Local energies for the spin-1/2 XXZ model on a graph of seven sites and nine bonds

The bonds ⟨ij⟩ are 1–2, 1–3, 2–3, 3–4, 3–5, 4–6, 4–7, 5–6, 5–7. H = Σ J [Δ SᵢᶻSⱼᶻ − SᵢˣSⱼˣ − SᵢʸSⱼʸ], in the sector whose total Sᶻ is N below its maximum. Enclose the lowest eigenvalue E₀ for
  (a) N = 3; J = 4 on 1–2, 3–4, 3–5 and 8 elsewhere; Δ = −1/2
  (b) N = 3; J = 4; Δ = −1/2

Bounds are rounded outwards (lower ones down, upper ones up). Percentages come from the rounded numbers as printed.

(a) No off-diagonal element is positive, so by Perron–Frobenius some ground state is nonnegative and has every symmetry. Up to the site permutations (1 2), (4 5) and (6 7), the amplitudes (with their weights) are ψ₁ on ↓↓↓↑↑↑↑ (1), ψ₂ on ↓↓↑↓↑↑↑ (2), ψ₃ on ↓↓↑↑↑↓↑ (2), ψ₄ on ↓↑↓↓↑↑↑ (4), ψ₅ on ↓↑↓↑↑↓↑ (4), ψ₆ on ↓↑↑↓↓↑↑ (2), ψ₇ on ↓↑↑↓↑↓↑ (8), ψ₈ on ↓↑↑↑↑↓↓ (2), ψ₉ on ↑↑↓↓↓↑↑ (1), ψ₁₀ on ↑↑↓↓↑↓↑ (4), ψ₁₁ on ↑↑↓↑↑↓↓ (1), ψ₁₂ on ↑↑↑↓↓↓↑ (2), ψ₁₃ on ↑↑↑↓↑↓↓ (2). The weight w counts the configurations that share an amplitude. H is symmetric for the squared norm Σ wψ², and ⟨H⟩ = Σ wψ(Hψ)/Σ wψ². On the amplitudes, H acts as
  (Hψ)₁ = −(11/2)ψ₁ − 4ψ₂
  (Hψ)₂ = −2ψ₁ + (3/2)ψ₂ − 8ψ₃ − 8ψ₄
  (Hψ)₃ = −8ψ₂ + (1/2)ψ₃ − 8ψ₅
  (Hψ)₄ = −4ψ₂ − (3/2)ψ₄ − 8ψ₅ − 2ψ₆
  (Hψ)₅ = −4ψ₃ − 8ψ₄ − (1/2)ψ₅ − 4ψ₇
  (Hψ)₆ = −4ψ₄ + (7/2)ψ₆ − 16ψ₇ − 4ψ₉
  (Hψ)₇ = −2ψ₅ − 4ψ₆ − (3/2)ψ₇ − 4ψ₈ − 4ψ₁₀
  (Hψ)₈ = −16ψ₇ + (3/2)ψ₈ − 4ψ₁₁
  (Hψ)₉ = −8ψ₆ + (9/2)ψ₉ − 16ψ₁₀
  (Hψ)₁₀ = −8ψ₇ − 4ψ₉ + (3/2)ψ₁₀ − 4ψ₁₁ − 2ψ₁₂
  (Hψ)₁₁ = −8ψ₈ − 16ψ₁₀ + (13/2)ψ₁₁ − 4ψ₁₃
  (Hψ)₁₂ = −4ψ₁₀ − (3/2)ψ₁₂ − 8ψ₁₃
  (Hψ)₁₃ = −2ψ₁₁ − 8ψ₁₂ − (5/2)ψ₁₃
The row sums are −19/2, −33/2, −31/2, −31/2, −33/2, −41/2, −31/2, −37/2, −39/2, −33/2, −43/2, −27/2, −25/2, so E₀ ≥ −43/2 (Gershgorin).

For any positive ψ, the lowest level is a weighted average of the entry-by-entry ratios Hψ/ψ, as the overlap of ψ with that nonnegative ground state shows. So the least ratio is a lower bound (Barta), while ⟨H⟩ is an upper bound. ψ = (2, 5, 5, 5, 5, 6, 5, 6, 6, 5, 6, 3, 3) gives Hψ = (−31, −153/2, −155/2, −159/2, −165/2, −103, −171/2, −95, −101, −173/2, −101, −97/2, −87/2), with ratios of about −15.5, −15.3, −15.5, −15.9, −16.5, −17.17, −17.1, −15.83, −16.83, −17.3, −16.83, −16.17, −14.5. The least gives E₀ ≥ −173/10 = −17.3, and ⟨H⟩ = (−62 − 765 − 775 − 1590 − 1650 − 1236 − 3420 − 1140 − 606 − 1730 − 606 − 291 − 261)/(4 + 50 + 50 + 100 + 100 + 72 + 200 + 72 + 36 + 100 + 36 + 18 + 18) = −3533/214 ≤ −16.5093.

ψ = (4, 11, 12, 12, 13, 18, 15, 17, 19, 16, 18, 8, 7) gives Hψ = (−66, −367/2, −186, −202, −421/2, −301, −505/2, −573/2, −629/2, −260, −303, −132, −235/2), with ratios of about −16.5, −16.68, −15.5, −16.83, −16.19, −16.72, −16.83, −16.85, −16.55, −16.25, −16.83, −16.5, −16.79. The least gives E₀ ≥ −573/34 ≥ −16.8530, and ⟨H⟩ = (−264 − 4037 − 4464 − 9696 − 10946 − 10836 − 30300 − 9741 − 11951/2 − 16640 − 5454 − 2112 − 1645)/(16 + 242 + 288 + 576 + 676 + 648 + 1800 + 578 + 361 + 1024 + 324 + 128 + 98) ≤ −16.5868.

Hence −16.8530 ≤ E₀ ≤ −16.5868, a gap of 2.4% of the trial energy's depth below the best unsymmetrized configuration (at −11/2). Numerically (uncertified) E₀ ≈ −16.5978, so the lower bound has 96% of the slack.

(b) Now
  (Hψ)₁ = −(5/2)ψ₁ − 4ψ₂
  (Hψ)₂ = −2ψ₁ + (1/2)ψ₂ − 4ψ₃ − 4ψ₄
  (Hψ)₃ = −4ψ₂ − (1/2)ψ₃ − 4ψ₅
  (Hψ)₄ = −2ψ₂ − (3/2)ψ₄ − 4ψ₅ − 2ψ₆
  (Hψ)₅ = −2ψ₃ − 4ψ₄ − (1/2)ψ₅ − 4ψ₇
  (Hψ)₆ = −4ψ₄ + (3/2)ψ₆ − 8ψ₇ − 2ψ₉
  (Hψ)₇ = −2ψ₅ − 2ψ₆ − (3/2)ψ₇ − 2ψ₈ − 2ψ₁₀
  (Hψ)₈ = −8ψ₇ − (1/2)ψ₈ − 2ψ₁₁
  (Hψ)₉ = −4ψ₆ + (3/2)ψ₉ − 8ψ₁₀
  (Hψ)₁₀ = −4ψ₇ − 2ψ₉ + (1/2)ψ₁₀ − 2ψ₁₁ − 2ψ₁₂
  (Hψ)₁₁ = −4ψ₈ − 8ψ₁₀ + (7/2)ψ₁₁ − 4ψ₁₃
  (Hψ)₁₂ = −4ψ₁₀ − (1/2)ψ₁₂ − 4ψ₁₃
  (Hψ)₁₃ = −2ψ₁₁ − 4ψ₁₂ − (3/2)ψ₁₃
The row sums are −13/2, −19/2, −17/2, −19/2, −21/2, −25/2, −19/2, −21/2, −21/2, −19/2, −25/2, −17/2, −15/2, so E₀ ≥ −25/2.

ψ = (2, 3, 3, 4, 4, 5, 4, 5, 5, 4, 5, 3, 3) gives Hψ = (−17, −61/2, −59/2, −38, −40, −101/2, −42, −89/2, −89/2, −40, −93/2, −59/2, −53/2), with ratios of about −8.5, −10.17, −9.83, −9.5, −10, −10.1, −10.5, −8.9, −8.9, −10, −9.3, −9.83, −8.83. The least gives E₀ ≥ −21/2 = −10.5, and ⟨H⟩ = (−34 − 183 − 177 − 608 − 640 − 505 − 1344 − 445 − 445/2 − 640 − 465/2 − 177 − 159)/(4 + 18 + 18 + 64 + 64 + 50 + 128 + 50 + 25 + 64 + 25 + 18 + 18) = −1789/182 ≤ −9.8296.

ψ = (7, 12, 12, 16, 16, 20, 16, 17, 18, 15, 17, 11, 10) gives Hψ = (−131/2, −120, −118, −152, −160, −198, −160, −341/2, −173, −297/2, −337/2, −211/2, −93), with ratios of about −9.36, −10, −9.83, −9.5, −10, −9.9, −10, −10.03, −9.61, −9.9, −9.91, −9.59, −9.3. The least gives E₀ ≥ −341/34 ≥ −10.0295, and ⟨H⟩ = (−917/2 − 2880 − 2832 − 9728 − 10240 − 7920 − 20480 − 5797 − 3114 − 8910 − 5729/2 − 2321 − 1860)/(49 + 288 + 288 + 1024 + 1024 + 800 + 2048 + 578 + 324 + 900 + 289 + 242 + 200) ≤ −9.8590.

Hence −10.0295 ≤ E₀ ≤ −9.8590, a gap of 2.3% of the trial energy's depth below the best unsymmetrized configuration (at −5/2). Numerically E₀ ≈ −9.8651, so the lower bound has 96% of the slack.